H₂⁺ at a bond length of 2 in a spheroidal cavity, lowest σu state: a lower bound from the local energy, built term by term

An electron moves around two fixed nuclei on the z axis: A, of charge 1, at z = −1, and B, of charge 1, at z = 1. Its distances are a from A and b from B. A hard wall confines it to a + b ≤ 4. E is the lowest level with angular momentum 0 about the z axis that is odd in z. In atomic units, without the constant Coulomb energy between A and B,
  H = −∇²/2 + V, with V = −1/a − 1/b.
A large variational calculation gives E ≈ 0.44852 (computed). The task is to prove a lower bound without a basis set.

Use the prolate spheroidal coordinates λ = (a + b)/2 and μ = (a − b)/2, and let p = λ² − μ², so that 1 ≤ λ ≤ 2, −1 ≤ μ ≤ 1 and V = −2λ/p. The lowest state is unique and has no nodes beyond those that its symmetry forces, so it is χ times a function of λ and μ that is even in μ, where χ = z. As ∇²χ = 0, ∇²(χf) = χΔf, where Δf = ∇²f + 2∇χ·∇f/χ. Then
  |∇λ|² = (λ² − 1)/p, |∇μ|² = (1 − μ²)/p, ∇λ·∇μ = 0, Δλ = 4λ/p − 2/(λp), Δμ = 2/(μp) − 4μ/p.

The local energy of φ = χ exp(−S) is
  W = Hφ/φ = V + ΔS/2 − |∇S|²/2.
For any state ψ of this form, integration by parts gives ⟨ψ|H − W|ψ⟩ = ∫|∇ψ − ψ∇φ/φ|²/2 ≥ 0, so E ≥ inf W (Barta's inequality). Here S must be finite inside the region. It may have cusps, but no kink across a surface, which would add a delta function to W. W is concave in the coefficients of S, so optimizing them is a convex problem with one constraint for each configuration, and only a few constraints are active. Adding a multiple of f to S changes W at the rate Δf/2 − ∇S·∇f. It can raise the best bound by at most its coefficient times the sum of these rates, weighted by the active constraints' Lagrange multipliers. Limits are for ε → 0⁺. Where W diverges, the constraint is that its leading coefficient is not negative, and the rates are those of that coefficient. The rates use the printed coefficients. Multipliers and optimized values are only computed. The multipliers add up to 1, apart from those where W diverges, and negligible ones are left out. “Proved” means that W ≥ the bound, with its denominators cleared, was verified rigorously for all configurations by Bernstein subdivision. Proved bounds are rounded down, and the gaps and their percentages come from the bounds and E as printed.

Start with S = αλ + β ln(2 − λ), for which
  W = −α/(λp) + 2(α − 1)λ/p + β/(λp(2 − λ)) − 2βλ/(p(2 − λ)) − β(λ² − 1)/(2p(2 − λ)²) − (α − β/(2 − λ))²(λ² − 1)/(2p).
With β = −0.9 and α = 1.3, E ≥ 0.19 is proved, which leaves a gap of 0.26 to the computed E.
At the optimum, the active constraints are:
  (1) λ = 1, μ = 0 (between A and B, in the midplane): W = α − β − 2, multiplier 0.58
  (2) λ = 1.63, μ = 0 (in the midplane): multiplier 0.42
Constraint (2) lies on μ = 0, where
  W = −α/λ³ + 2(α − 1)/λ + β/(λ³(2 − λ)) − 2β/(λ(2 − λ)) − β(λ² − 1)/(2λ²(2 − λ)²) − (α − β/(2 − λ))²(λ² − 1)/(2λ²).

Each new term comes from a scan of simple ones, with constants sized from the variational wave function. Every candidate in turn is added, with all the coefficients roughly optimized, and one is picked by how much of the gap it closes, with a penalty for a long Δf. The other candidates shown are sampled afterwards, favouring those that gain, but leaving out any that beat it or nearly tie. Pairs of the candidates shown are tried too, though some may be skipped. A pair is kept only if it looks clearly better than those tried that include the term picked and have no tiny coefficient. The search also tries dropping a term that it added earlier, or changing any constant in it. These tries are reported only when they are adopted.

Round 1. About 35 candidates are tried for a term γf, including these:
  f = ln(3 + λ² − μ²), Δf = (4(λ² − μ² − λ⁴ + μ⁴)/(3 + λ² − μ²)² − 2(6 − 5λ² − 5μ²)/(3 + λ² − μ²))/p.
  f = ln(2.5 − λ), Δf = (2/(λ(2.5 − λ)) − 4λ/(2.5 − λ) − (λ² − 1)/(2.5 − λ)²)/p.
  f = ln(3 − μ²), Δf = (2(5μ² − 3)/(3 − μ²) + 4(μ⁴ − μ²)/(3 − μ²)²)/p.
  f = 1/λ², Δf = −2(1/λ⁴ + 1/λ²)/p.
  f = λ/(0.5 + λ), Δf = −4(1 − 2λ² − 2λ³)/(λ(1 + 2λ)³(λ² − μ²)).
  f = μ², Δf = 2(3 − 5μ²)/p.
  f = μ⁴/λ², Δf = 2(10μ²/λ² − μ⁴/λ⁴ − 15μ⁴/λ²)/p.
With all the coefficients optimized again:
  f | rates at (1), (2) | weighted sum | best γ | bound
  ln(3 + λ² − μ²) | −0.25, −0.96 | −0.55 | −0.19 | 0.306
  ln(2.5 − λ) | −0.667, 1.12 | 0.084 | 0.32 | 0.222
  ln(3 − μ²) | −1, −0.38 | −0.74 | −0.16 | 0.313
  1/λ² | −2, 0.88 | −0.79 | −0.10 | 0.269
  λ/(0.5 + λ) | 0.22, −0.18 | 0.052 | 1.4 | 0.258
  μ² | 3, 1.1 | 2.2 | 0.071 | 0.351
  μ⁴/λ² | 0, 0 | 0 | no gain (meaning under about 1% of what is left to gain)
Keep μ², so that S = αλ + β ln(2 − λ) + γμ².
With γ = 0.07, β = −0.96 and α = 1.183, E ≥ 0.35 is proved, which leaves a gap of 0.099.
At the optimum, the active constraints are:
  (1) λ = 1.625, μ = 0.77 (0.86 from B): multiplier 0.59
  (2) λ = 1, μ = 0.77 (between A and B, 0.23 from B): multiplier 0.41
Constraint (2) lies on λ = 1, where
  W = γ − 2γ²μ² + (α − β + 2γ − 2)/(1 − μ²) − 4γμ²/(1 − μ²).

Round 2. About 35 candidates are tried for a term δf, including these:
  f = 1/λ, Δf = −2/(λp).
  f = ln(2.5 − λ).
  f = 1/λ².
  f = ln(5 + λ²), Δf = (2(5λ² − 3)/(5 + λ²) + 4(λ² − λ⁴)/(5 + λ²)²)/p.
  f = λ⁴, Δf = 4(7λ⁴ − 5λ²)/p.
  f = ln(2 + μ²), Δf = (2(3 − 5μ²)/(2 + μ²) + 4(μ⁴ − μ²)/(2 + μ²)²)/p.
With all the coefficients optimized again:
  f | rates at (1), (2) | weighted sum | best δ | bound
  1/λ | 0.84, −2.5 | −0.53 | −0.18 | 0.421
  ln(2.5 − λ) | 1.4, −1.6 | 0.17 | 0.20 | 0.374
  1/λ² | 1.1, −4.9 | −1.4 | −0.074 | 0.428
  ln(5 + λ²) | −0.70, 0.82 | −0.077 | −1.2 | 0.413
  λ⁴ | −17, 9.8 | −6.0 | −0.0070 | 0.378
  ln(2 + μ²) | −0.041, −0.21 | −0.11 | no gain
Keep 1/λ², so that S = αλ + β ln(2 − λ) + γμ² + δ/λ².
With δ = −0.074, γ = 0.086, β = −1 and α = 1.027, E ≥ 0.427 is proved, which leaves a gap of 0.022.
At the optimum, the active constraints are:
  (1) λ = 1.404, μ = 0.76 (0.64 from B): multiplier 0.85
  (2) λ = 1, μ = 0.77 (between A and B, 0.23 from B): multiplier 0.15
  (3) λ = 2 − ε, μ = 1 (at the wall, on the axis, 1.0 from B): ε²W → −β²/2 − β/2, multiplier 1.2

Round 3. About 25 candidates are tried for a term ηf, including these:
  f = λ³, Δf = 6(3λ³ − 2λ)/p.
  f = μ²/(1 + λ), Δf = (2(3 − 5μ²)/(1 + λ) + 2μ²/(λ(1 + λ)²) − 4λμ²/(1 + λ)² + 2μ²(λ² − 1)/(1 + λ)³)/p.
  f = μ⁴, Δf = 4(5μ² − 7μ⁴)/p.
  f = λ⁴.
  f = ln(3 − μ²).
  f = ln(2 + μ²).
  f = 1/(2 + μ) + 1/(2 − μ), Δf = −8(12 − 19μ² + μ⁴)/((λ² − μ²)(μ² − 4)³).
With all the coefficients optimized again:
  f | rates at (1), (2), (3) | weighted sum | best η | bound
  λ³ | 0.46, 7.4, 0 | 1.5 | 0.015 | 0.4429
  μ²/(1 + λ) | 0.079, −0.42, 0 | 0.0042 | no gain
  μ⁴ | 0.72, 2.2, 0 | 0.94 | 0.0011 | 0.4286
  λ⁴ | 3.6, 9.8, 0 | 4.5 | 0.0049 | 0.4446
  ln(3 − μ²) | −0.068, −0.16, 0 | −0.082 | −0.012 | 0.4285
  ln(2 + μ²) | −0.045, −0.22, 0 | −0.071 | −0.012 | 0.4284
  1/(2 + μ) + 1/(2 − μ) | 0.077, 0.20, 0 | 0.095 | 0.0098 | 0.4285
Keep λ⁴, so that S = αλ + β ln(2 − λ) + γμ² + δ/λ² + ηλ⁴.
With η = 0.0049, δ = −0.098, γ = 0.089, β = −1 and α = 0.9746, E ≥ 0.4445 is proved, which leaves a gap of 0.0040.
At the optimum, the active constraints are:
  (1) λ = 1.127, μ = 0.76 (0.37 from B): multiplier 0.59
  (2) λ = 1.6, μ = 0.77 (0.83 from B): multiplier 0.41
  (3) λ = 2 − ε, μ = 1 (at the wall, on the axis, 1.0 from B): ε²W → −β²/2 − β/2, multiplier 0.62

Round 4. About 20 candidates are tried for a term ζf, including these:
  f = μ²/(2 + μ²), Δf = (2(3 − 5μ²)/(2 + μ²) + 2(9μ⁴ − 7μ²)/(2 + μ²)² + 8(μ⁴ − μ⁶)/(2 + μ²)³)/p.
  f = ln(0.5 + λ² − μ²), Δf = (4(λ² − μ² − λ⁴ + μ⁴)/(0.5 + λ² − μ²)² − 2(6 − 5λ² − 5μ²)/(0.5 + λ² − μ²))/p.
  f = μ⁴/λ².
  f = μ²/(0.5 + λ), Δf = (2(3 − 5μ²)/(0.5 + λ) + 2μ²/(λ(0.5 + λ)²) − 4λμ²/(0.5 + λ)² + 2μ²(λ² − 1)/(0.5 + λ)³)/p.
  f = μ⁴.
  f = 1/(2 + μ) + 1/(2 − μ).
With all the coefficients optimized again:
  f | rates at (1), (2), (3) | weighted sum | best ζ | bound
  μ²/(2 + μ²) | −0.15, −0.064, 0 | −0.11 | −0.0074 | 0.4455
  ln(0.5 + λ² − μ²) | 1.15, −2.38, 0 | −0.30 | −0.0015 | 0.4449
  μ⁴/λ² | 0.88, 0.57, 0 | 0.75 | 0.0013 | 0.4453
  μ²/(0.5 + λ) | −0.161, 0.247, 0 | 0.0063 | no gain
  μ⁴ | 1.5, 0.46, 0 | 1.1 | 0.0011 | 0.4458
  1/(2 + μ) + 1/(2 − μ) | 0.15, 0.041, 0 | 0.11 | 0.010 | 0.4456
Keep μ⁴, so that S = αλ + β ln(2 − λ) + γμ² + δ/λ² + ηλ⁴ + ζμ⁴.
With ζ = 0.00114, η = 0.005, δ = −0.099, γ = 0.08823, β = −1 and α = 0.9726, E ≥ 0.4457 is proved, which leaves a gap of 0.0028.
The search went further, but those steps are left out, as each gained little or was not proved.

In all, S = 0.9726λ − ln(2 − λ) + 0.08823μ² − 0.099/λ² + 0.005λ⁴ + 0.00114μ⁴
gives E ≥ 0.4457. The gap is 1.1% of the first one. Optimized, all the terms give 0.4458, and leaving out one that was added earlier would give:
  without μ²: 0.272
  without 1/λ²: 0.379
  without λ⁴: 0.4286